Borromean windows of ABCD and its parts, in Gaussian wells

Particles move in the three-dimensional continuum at zero total momentum, with H = Σkᵢpᵢ² + gΣxᵢⱼ v(rᵢⱼ), p = −i∇ and v(r) = −exp(−r²). Here k = ħ²/2m is 1 for A, 1/3 for B, 1 for C and 1/5 for D, and x is 1 for AB, 1.1 for AC, 0.77 for AD, 0.8 for BC, 0.4 for BD and 0.72 for CD. For ABC, ABD, ACD, BCD and ABCD, numbered as written, bound the critical g above which H has negative spectrum. Which can be bound while none of their parts is?

Bounds are rounded outwards (lower ones down, upper ones up), which can only narrow a proved window. The table's ratios come from the printed bounds, and are also rounded outwards.

Counting nodes at zero energy shows that p² + gv first binds at g₀ ∈ [2.684, 2.6841]. So a pair binds at g₀(kᵢ + kⱼ)/x, which is in [3.578, 3.579] for AB, [4.880, 4.881] for AC, [4.182, 4.184] for AD, [4.473, 4.474] for BC, [3.578, 3.579] for BD and [4.473, 4.474] for CD.
If the kinetic energy T is at least Σaᵢⱼpᵢⱼ², with each pᵢⱼ conjugate to rᵢⱼ, then H ≥ 0 for g ≤ g₀ min(a/x). The naive shares (kᵢ + kⱼ)/(number of bodies − 1) drop each pair's overall motion, and Hall and Post's (kᵢ + kⱼ)(mᵢ + mⱼ)/Σm do not. Better still, take a simplex with squared edges Dᵢⱼ, put (Dⱼₗ − Dᵢₗ)/2Dᵢⱼ of each spectator's pₗ into pᵢⱼ, match T whenever pᵢ = −pⱼ and the rest vanish, and tune D until a is nearly proportional to x. Shares and their equations are exact rationals, used unrounded, and decimals of a/x are rounded down. In the other direction, a trial state has negative energy above g = ⟨T⟩/⟨−Σxv⟩.

ABC. For AB, AC and BC, the naive a/x = (2/3, 10/11, 5/6) gives 1.789, and Hall and Post's (16/15, 8/11, 4/3) gives 1.952. Edges D₁₂ = 31, D₁₃ = 46 and D₂₃ = 37 give p₁₂ = (p₁ − p₂)/2 − (9/62)p₃, p₁₃ = (p₁ − p₃)/2 + (3/46)p₂ and p₂₃ = (p₂ − p₃)/2 + (15/74)p₁. Matching needs
a₁₂ + 0.1890 a₁₃ + 0.0884 a₂₃ ≈ 1.333
0.4162 a₁₂ + a₁₃ + 0.4938 a₂₃ ≈ 2
0.1259 a₁₂ + 0.3195 a₁₃ + a₂₃ ≈ 1.333
so T ≈ 1.041 p₁₂² + 1.155 p₁₃² + 0.8332 p₂₃². Now a/x ≥ (1.041, 1.050, 1.041), and nothing binds up to 2.794. A Gaussian with ⟨r²⟩ ≈ (2.61, 3.66, 2.96) has ⟨T⟩ ≤ 2.242 and ⟨Σxv⟩ ≤ −0.5486, so its energy is negative from g = 4.087.

ABD. For AB, AD and BD, the naive a/x = (2/3, 0.7792, 2/3) gives 1.789, and Hall and Post's (16/27, 1.038, 32/27) gives only 1.590. Edges D₁₂ = 61, D₁₃ = 60 and D₂₃ = 39 give p₁₂ = (p₁ − p₂)/2 − (21/122)p₃, p₁₃ = (p₁ − p₃)/2 − (11/60)p₂ and p₂₃ = (p₂ − p₃)/2 − (1/78)p₁. Matching needs
a₁₂ + 0.4669 a₁₃ + 0.2630 a₂₃ ≈ 1.333
0.4518 a₁₂ + a₁₃ + 0.2373 a₂₃ ≈ 1.2
0.1075 a₁₂ + 0.1003 a₁₃ + a₂₃ ≈ 0.5333
so T ≈ 0.9092 p₁₂² + 0.7026 p₁₃² + 0.3651 p₂₃². Now a/x ≥ (0.9092, 0.9124, 0.9128), and nothing binds up to 2.440. A Gaussian with ⟨r²⟩ ≈ (3.29, 3.27, 2.30) has ⟨T⟩ ≤ 1.464 and ⟨Σxv⟩ ≤ −0.4102, so its energy is negative from g = 3.569.

ACD. For AC, AD and CD, the naive a/x = (10/11, 0.7792, 5/6) gives 2.091, and Hall and Post's (0.5194, 1.335, 10/7) gives only 1.394. Edges D₁₂ = 57, D₁₃ = 40 and D₂₃ = 42 give p₁₂ = (p₁ − p₂)/2 + (1/57)p₃, p₁₃ = (p₁ − p₃)/2 − (3/16)p₂ and p₂₃ = (p₂ − p₃)/2 − (17/84)p₁. Matching needs
a₁₂ + 0.4727 a₁₃ + 0.4933 a₂₃ ≈ 2
0.2328 a₁₂ + a₁₃ + 0.0886 a₂₃ ≈ 1.2
0.2679 a₁₂ + 0.0977 a₁₃ + a₂₃ ≈ 1.2
so T ≈ 1.207 p₁₂² + 0.8487 p₁₃² + 0.7937 p₂₃². Now a/x ≥ (1.097, 1.102, 1.102), and nothing binds up to 2.944. A Gaussian with ⟨r²⟩ ≈ (3.65, 2.67, 2.76) has ⟨T⟩ ≤ 2.109 and ⟨Σxv⟩ ≤ −0.4897, so its energy is negative from g = 4.307.

BCD. For BC, BD and CD, the naive a/x = (5/6, 2/3, 5/6) gives 1.789, and Hall and Post's (20/27, 32/27, 10/9) gives 1.988. Edges D₁₂ = 65, D₁₃ = 36 and D₂₃ = 61 give p₁₂ = (p₁ − p₂)/2 + (5/26)p₃, p₁₃ = (p₁ − p₃)/2 − (1/18)p₂ and p₂₃ = (p₂ − p₃)/2 − (29/122)p₁. Matching needs
a₁₂ + (25/81) a₁₃ + 0.5442 a₂₃ ≈ 1.333
0.0947 a₁₂ + a₁₃ + 0.0688 a₂₃ ≈ 0.5333
0.4793 a₁₂ + (16/81) a₁₃ + a₂₃ ≈ 1.2
so T ≈ 0.8098 p₁₂² + 0.4063 p₁₃² + 0.7316 p₂₃². Now a/x ≥ (1.012, 1.015, 1.016), and nothing binds up to 2.716. A Gaussian with ⟨r²⟩ ≈ (3.52, 2.22, 3.31) has ⟨T⟩ ≤ 1.431 and ⟨Σxv⟩ ≤ −0.3587, so its energy is negative from g = 3.990.

ABCD. For AB, AC, AD, BC, BD and CD, the naive a/x = (4/9, 20/33, 0.5194, 5/9, 4/9, 5/9) gives 1.192, and Hall and Post's (8/15, 4/11, 0.9350, 2/3, 16/15, 1) gives only 0.976. Edges D₁₂ = 96, D₁₃ = 140, D₁₄ = 93, D₂₃ = 111, D₂₄ = 61 and D₃₄ = 105 give p₁₂ = (p₁ − p₂)/2 − (29/192)p₃ − (1/6)p₄, p₁₃ = (p₁ − p₃)/2 + (3/56)p₂ + (3/70)p₄, p₁₄ = (p₁ − p₄)/2 − (35/186)(p₂ + p₃), p₂₃ = (p₂ − p₃)/2 + (22/111)(p₁ + p₄), p₂₄ = (p₂ − p₄)/2 − (3/122)p₁ − (3/61)p₃ and p₃₄ = (p₃ − p₄)/2 − (47/210)p₁ − (5/21)p₂. Matching needs
a₁₂ + 0.1993 a₁₃ + 0.4736 a₁₄ + 0.0911 a₂₃ + 0.2752 a₂₄ + 0.00020 a₃₄ ≈ 1.333
0.4239 a₁₂ + a₁₃ + 0.4736 a₁₄ + 0.4875 a₂₃ + 0.00060 a₂₄ + 0.5239 a₃₄ ≈ 2
(4/9) a₁₂ + 0.2090 a₁₃ + a₁₄ + 0.2260 a₂₄ + 0.0763 a₃₄ ≈ 1.2
0.1218 a₁₂ + 0.3064 a₁₃ + a₂₃ + 0.3016 a₂₄ + 0.5448 a₃₄ ≈ 1.333
(1/9) a₁₂ + 0.00011 a₁₃ + 0.0972 a₁₄ + 0.0911 a₂₃ + a₂₄ + 0.0686 a₃₄ ≈ 0.5333
0.00024 a₁₂ + 0.2947 a₁₃ + 0.0972 a₁₄ + 0.4875 a₂₃ + 0.2032 a₂₄ + a₃₄ ≈ 1.2
so T ≈ 0.7558 p₁₂² + 0.8249 p₁₃² + 0.5821 p₁₄² + 0.6002 p₂₃² + 0.3005 p₂₄² + 0.5465 p₃₄². Now a/x ≥ (0.7557, 0.7499, 0.7559, 0.7502, 0.7512, 0.7589), and nothing binds up to 2.012. A Gaussian with ⟨r²⟩ ≈ (2.94, 4.04, 2.86, 3.26, 2.01, 3.09) has ⟨T⟩ ≤ 2.650 and ⟨Σxv⟩ ≤ −0.8949, so its energy is negative from g = 2.962.

Sums of correlated Gaussians (their number and time in brackets) give upper bounds. The last column is the critical g relative to the g at which one of the cluster's pairs first binds, so it is at most 1.
cluster | critical g ≥ | ≤, small basis | ≤, large basis | ratio
ABC | 2.794 | 3.373 (8, 0.09 s) | 3.326 (32, 0.5 s) | [0.780, 0.930]
ABD | 2.440 | 2.943 (8, 0.08 s) | 2.914 (32, 0.5 s) | [0.681, 0.815]
ACD | 2.944 | 3.560 (8, 0.07 s) | 3.524 (32, 0.4 s) | [0.703, 0.843]
BCD | 2.716 | 3.281 (8, 0.1 s) | 3.241 (32, 0.6 s) | [0.758, 0.906]
ABCD | 2.012 | 2.587 (10, 0.2 s) | 2.553 (48, 2.0 s) | [0.562, 0.714]
ABC is bound with no bound part for 3.326 < g ≤ 3.578. ABD is bound with no bound part for 2.914 < g ≤ 3.578. ACD is bound with no bound part for 3.524 < g ≤ 4.182. BCD is bound with no bound part for 3.241 < g ≤ 3.578. ABCD has negative spectrum before any pair does, but ABD is only excluded up to 2.440, so which of them binds first is undecided.